Positive kernels for the spin-½ chain with XX couplings 2/(r² + 1) and a transverse field

Each site n ∈ ℤ has a spin Sₙ of length ½ (ħ = 1), and

H = Σₙ Σᵣ J(r) (SˣₙSˣₙ₊ᵣ + SʸₙSʸₙ₊ᵣ) + Σₙ [−0.5 Sᶻₙ],

with J(r) = 2/(r² + 1) for every r ≥ 1. Bound the ground-state energy per site, e, with no cut-off on the range.

Bounds are rounded outwards (lower ones down, upper ones up), and each term of a lower bound, such as the self-energy, is rounded down. Gaps and percentages come from the printed numbers.

For a block of ℓ adjacent spins with total spin T, let Q(ℓ) = (Tˣ)² + (Tʸ)² ≥ 0. Summed over positions, it holds each pair at distance r < ℓ with weight 2(ℓ − r), and each [(Sˣₙ)² + (Sʸₙ)²] with weight ℓ. Since J = 1, 2/5, 1/5, 2/17, 1/13, 2/37, … is convex, the numbers a(ℓ) = [J(ℓ − 1) − 2J(ℓ) + J(ℓ + 1)]/2 are positive: a(4) = 23/1105, a(5) = 73/8177, a(6) ≈ 0.00441, a(7) ≈ 0.00241, …. Per site, the sum of a(ℓ)Q(ℓ) over ℓ ≥ 4 is ½G(0) [(Sˣₙ)² + (Sʸₙ)²] + Σᵣ G(r) [SˣₙSˣₙ₊ᵣ + SʸₙSʸₙ₊ᵣ], where G equals J for r ≥ 3 and continues inwards along a straight line, G(2) = 24/85, G(1) = 31/85 and G(0) = 38/85. G is called a positive kernel because this operator is nonnegative. Odd blocks have half-integer spin and Q ≥ 1/2, so it is even at least (1/2)[a(5) + a(7) + …] ≥ 0.0066.

Taking that operator out of H leaves J − G = 54/85 at r = 1 and 2/17 at r = 2, the short-range terms, and the self-energy −(19/85) [(Sˣₙ)² + (Sʸₙ)²] = −19/170. Apart from that constant, this is the sum of the translates of

K = (27/85) (Sˣ₁Sˣ₂ + Sʸ₁Sʸ₂ + Sˣ₂Sˣ₃ + Sʸ₂Sʸ₃) + (2/17) (Sˣ₁Sˣ₃ + Sʸ₁Sʸ₃) − (1/6) (Sᶻ₁ + Sᶻ₂ + Sᶻ₃),

and so at least K's lowest level per site. The sectors of K begin at 0.25 for total Sᶻ = −3/2 (1 state), −0.114 for −½ (3), −0.28045 for ½ (3) and −0.25 for 3/2 (1). So e ≥ −0.2805 − 0.1118 + 0.0066 = −0.3857.

A matrix-product state of bond dimension 24, with blocks of over 49 spins bounded piecewise by Cauchy–Schwarz, gives e ≤ −0.3017. It has ⟨Q(4)⟩ = 0.84, ⟨Q(5)⟩ = 1.11, ⟨Q(6)⟩ = 1.20, ⟨Q(7)⟩ = 1.46 and ⟨Q(12)⟩ = 2.27. Its Σ a(ℓ)[⟨Q(ℓ)⟩ − min Q(ℓ)] over 4 ≤ ℓ ≤ 49 is 0.0394, which is 47% of the gap from −0.3017 down to −0.3857.

Using only blocks with ℓ ≥ 6 gives G(0), …, G(4) ≈ 0.1913, 0.1684, 0.1455, 0.1227, 0.09979, so J − G ≈ 0.8316, 0.2545, 0.0773, 0.0179. Sharing each remaining term unevenly among its copies on five spins gives

K = 0.12 (Sˣ₁Sˣ₂ + Sʸ₁Sʸ₂) + 0.2958 (Sˣ₂Sˣ₃ + Sʸ₂Sʸ₃) + 0.2958 (Sˣ₃Sˣ₄ + Sʸ₃Sʸ₄) + 0.12 (Sˣ₄Sˣ₅ + Sʸ₄Sʸ₅) + 0.07 (Sˣ₁Sˣ₃ + Sʸ₁Sʸ₃) + 0.1145 (Sˣ₂Sˣ₄ + Sʸ₂Sʸ₄) + 0.07 (Sˣ₃Sˣ₅ + Sʸ₃Sʸ₅) + 0.03865 (Sˣ₁Sˣ₄ + Sʸ₁Sʸ₄) + 0.03865 (Sˣ₂Sˣ₅ + Sʸ₂Sʸ₅) + 0.0179 (Sˣ₁Sˣ₅ + Sʸ₁Sʸ₅) − 0.03 Sᶻ₁ − 0.12 Sᶻ₂ − 0.2 Sᶻ₃ − 0.12 Sᶻ₄ − 0.03 Sᶻ₅.

The lowest sectors of K begin at −0.242 for total Sᶻ = −½, −0.280 for ½, −0.28162 for 3/2 and −0.25 for 5/2. So e ≥ −0.2817 − 0.0479 (self-energy) + 0.0021 (odd blocks) − 0.0001 (rounding of the couplings) = −0.3276.

Below, couplings that fit in a cluster are bounded by minimizing over density matrices with equal left and right marginals. The longer ones are each set to their least value, −0.5 J(r), or absorbed in a kernel that equals J at those distances. It is the straight line, or an optimized one that may hold any squares of weighted sums of 25 adjacent spins and reweight the odd blocks. A gap is the distance to −0.3017 as a fraction of |e| ≈ 0.3017.

spins | ΣJ beyond the cluster | bond by bond | gap | straight line | gap | optimized | gap | its time
3 | 0.75 | −0.698 | 131% | −0.362 | 20% | −0.353 | 17% | 0.1 s
4 | 0.55 | −0.613 | 103% | −0.339 | 12% | −0.332 | 10% | 0.2 s
5 | 0.44 | −0.525 | 74% | −0.326 | 8.1% | −0.321 | 6.4% | 0.1 s
6 | 0.36 | −0.500 | 66% | −0.321 | 6.4% | −0.318 | 5.4% | 0.1 s
7 | 0.30 | −0.457 | 51% | −0.317 | 5.1% | −0.313 | 3.7% | 0.3 s
8 | 0.26 | −0.445 | 47% | −0.313 | 3.7% | −0.3110 | 3.1% | 2 s

Altogether −0.3110 ≤ e ≤ −0.3017. The lower bound comes from the table's optimized entry for eight spins, by a separate certificate that is not printed. On eight spins the optimized kernel leaves a gap of 0.0093, 15 times smaller than the 0.1433 from bounding far bonds one by one. The kernels there, and the uncertified means of SˣₙSˣₙ₊ᵣ + SʸₙSʸₙ₊ᵣ, are:

r | J | straight-line G | optimized G | mean with the optimized G | in the trial state
0 | – | 0.082 | 0.054 | – | –
1 | 1.0 | 0.075 | 0.047 | −0.278 | −0.269
2 | 0.40 | 0.069 | 0.039 | 0.182 | 0.172
3 | 0.20 | 0.063 | 0.033 | −0.134 | −0.120
4 | 0.12 | 0.056 | 0.030 | 0.133 | 0.104
5 | 0.077 | 0.050 | 0.030 | −0.133 | −0.091
6 | 0.054 | 0.044 | 0.031 | 0.134 | 0.079
7 | 0.040 | 0.037 | 0.033 | −0.182 | −0.073